Gap of a valence-bond solid of spins 5/2 and 4

An infinite chain repeats the sites A, B, C, of spins 5/2, 5/2, 4. H = Σhᵢ has P(5) on AB, P(7/2) + 2P(9/2) + P(11/2) + 2P(13/2) on BC and P(7/2) + 2P(9/2) + 3P(11/2) + 3P(13/2) on CA, where P(J) projects two neighbours on total spin J. Bound the bulk gap Δ.

All bounds are rounded outwards (lower ones down, upper ones up). The percentage width comes from the printed bounds, as does the percentage after “at least”, which is rounded down.

The ground state Ω has n = 1, 4, 4 spin-½ singlets on AB, BC, CA, which caps J at 4, 5/2, 5/2, and is unique by the AKLT argument. With x = Sᵢ·Sᵢ₊₁:
AB: J = 0, 1, 2, 3, 4, 5 has x = −35/4, −31/4, −23/4, −11/4, 5/4, 25/4
BC: J = 3/2, 5/2, 7/2, 9/2, 11/2, 13/2 has x = −25/2, −10, −13/2, −2, 7/2, 10, so h = (2x + 25)(x + 10)(106x³ + 3455x² − 62713x + 247702)/32432400
CA: J = 3/2, 5/2, 7/2, 9/2, 11/2, 13/2 has x = −25/2, −10, −13/2, −2, 7/2, 10, so h = −(2x + 25)(x + 10)(22x³ − 325x² + 2534x − 23156)/2494800

Upper bounds. The single mode ΣuᵢSᵢᶻΩ is orthogonal to Ω. Sᵢᶻ raises a bond's total spin J by at most 1, so the bond costs K|uᵢ − uᵢ₊₁|², with K the product of the top J's probability, the mean squared matrix element and the first penalty. Correlations are ⟨SᵢᶻSⱼᶻ⟩ = (Sᵢ+1)(Sⱼ+1)/3 times −n/(n+2) for each bond between.
bond | J: probability | squared element | K | −n/(n+2)
AB | 0: 1/15, 1: 14/75, 2: 4/15, 3: 7/25, 4: 1/5 | 4 → 5: 55/108 | 11/108 | −1/3
BC | 3/2: 2/3, 5/2: 1/3 | 5/2 → 7/2: 110/63 | 110/189 | −2/3
CA | 3/2: 2/3, 5/2: 1/3 | 5/2 → 7/2: 110/63 | 110/189 | −2/3
For uᵢ = (−1)ⁱ a cell has energy 319/63 and squared norm 1151/23, so Δ ≤ 0.102. Multiplying uᵢ by 1, 1, 0 on A, B, C changes these to 11/7 and 371/23, so Δ ≤ 0.0975. Optimizing a plane wave that alters Ω's matrix-product tensors on 1, 2 sites (33, 181 parameters, 0.3 s) gives Δ ≤ 0.0974, 0.0718 at a phase per cell of π. On 1 site, waves with Sᶻ = 0, 1, 2 give 0.0974, 0.0974, 0.311.

On three sites the penalized spins of the two bonds overlap by 6j symbols. The lowest sectors of h₁ + h₂ with several states in which both bonds can be penalized:
sites | total spin | bond spins | overlaps | least nonzero level
ABC | 2 | 5 × 7/2,9/2 | [[√35/21,√7/42]] | 126E³ − 504E² + 619E − 231 = 0, E = 0.7152
ABC | 3 | 5 × 7/2,9/2,11/2 | [[2√26/21,5√286/462,1/√924]] | (E − 1)(19404E³ − 77616E² + 91123E − 28314) = 0, E = 0.4906
ABC | 4 | 5 × 7/2,9/2,11/2,13/2 | [[10√2002/693,5√10010/1386,5√3003/2574,√286/1287]] | (E − 1)(E − 2)(29484E³ − 117936E² + 127103E − 26026) = 0, E = 0.2661
ABC | 5 | 5 × 7/2,9/2,11/2,13/2 | [[5√1001/231,5√55/66,5√429/429,1/√429]] | (E − 1)(E − 2)(18018E³ − 72072E² + 69131E − 5577) = 0, E = 0.08869
BCA | 1 | 7/2 × 7/2 | [[10/21]] | 11/21
BCA | 2 | 7/2,9/2 × 7/2,9/2 | [[2/3,4√5/21], [4√5/21,5/42]] | (7E − 9)(21E − 55)(147E² − 308E + 33) = 0, E = (22 − √385)/21
BCA | 3 | 7/2,9/2,11/2 × 7/2,9/2,11/2 | [[1/21,46√11/231,√6006/231], [46√11/231,191/462,√546/231], [√6006/231,√546/231,1/66]] | 0.5403
BCA | 4 | 7/2,9/2,11/2,13/2 × 7/2,9/2,11/2,13/2 | [[−283/495,334√5/3465,131√6/495,8√7/99], [334√5/3465,907/1386,31√30/495,√35/99], [131√6/495,31√30/495,391/4290,2√42/1287], [8√7/99,√35/99,2√42/1287,1/1287]] | 1.213
CAB | 2 | 7/2,9/2 × 5 | [[√35/21], [√7/42]] | 126E³ − 504E² + 619E − 231 = 0, E = 0.7152
CAB | 3 | 7/2,9/2,11/2 × 5 | [[2√26/21], [5√286/462], [1/√924]] | 19404E⁴ − 135828E³ + 323929E² − 301599E + 84942 = 0, E = 0.4910
CAB | 4 | 7/2,9/2,11/2,13/2 × 5 | [[10√2002/693], [5√10010/1386], [5√3003/2574], [√286/1287]] | (E − 3)(24948E⁴ − 174636E³ + 406355E² − 343533E + 66066) = 0, E = 0.2677
CAB | 5 | 7/2,9/2,11/2,13/2 × 5 | [[5√1001/231], [5√55/66], [5√429/429], [1/√429]] | (E − 3)(1386E⁴ − 9702E³ + 21785E² − 16056E + 1287) = 0, E = 0.09093
Over all sectors, listed or not, the nonzero levels are at least 0.0886 on ABC; 0.1132 on BCA; 0.0909 on CAB. As H² ≥ Σ(hᵢ + hᵢ₊₁)² − Σhᵢ², and h² is at most its largest weight times h, H² ≥ γH holds with γ, set by CA, equal to 0.1132 + 0.0909 − 3, which is not positive.

Lower bounds. Let εₘ be the least nonzero level of m consecutive terms with open ends. Terms more than 1 apart commute, so their products are ≥ 0, and ‖h‖ ≤ 3. Squaring the block and adding its translates, as Knabe did, then gives Δ ≥ (mεₘ − 3)/(m − 1), which no length below makes positive. More flexibly, a semidefinite program makes Σᵢⱼhᵢhⱼ/(m − |i − j|) − γΣhᵢ/m + Y⊗1 − 1⊗Y ≥ 0 on the block, where Y acts on the excited states of m − 1 terms, within each total spin. Over all translates Y cancels and only distant products are missing, so H² ≥ γH and Δ ≥ γ.
m | largest matrix | εₘ ≥ | its total spin and sites | unknowns in Y | γ | seconds
2 | 6 | 0.0886 | 5, ABC | 9 | fails (≈ −0.91) | 0.3
3 | 33 | 0.0851 | 2, CABC | 222 | fails (≈ −0.068) | 0.6
4 | 176 | 0.0753 | 5, ABCAB | 7163 | 0.0591 | 80

What mattered at m = 4. Each version of that inequality is limited by a worst block state (uncertified), whose products at distance 0, 1, … add up to about the best γ, in units of its energy. With Y = 0 it has 14, 36, 36, 14% of its energy on successive terms, whereas Y forces equal shares, on average over where the block starts.
version | % of its energy in the leading parts of h | products by distance | γ
Y = 0 | CA(7/2): 31, BC(7/2): 31, AB(5): 28, BC(9/2): 5, the rest: 5 | 1.100, −1.503, 0.228, 0.002 | none
no products beyond distance 1 | AB(5): 30, CA(7/2): 28, BC(7/2): 27, CA(9/2): 7, the rest: 8 | 1.152, −1.445 | none
full | CA(7/2): 33, BC(7/2): 33, AB(5): 27, CA(9/2): 3, the rest: 4 | 1.0725, −1.1940, 0.1767, 0.0039 | 0.0591

So 0.0591 ≤ Δ ≤ 0.0718, a width of 18% of the upper bound. The bound from the best explicit u above is too high by at least 35%.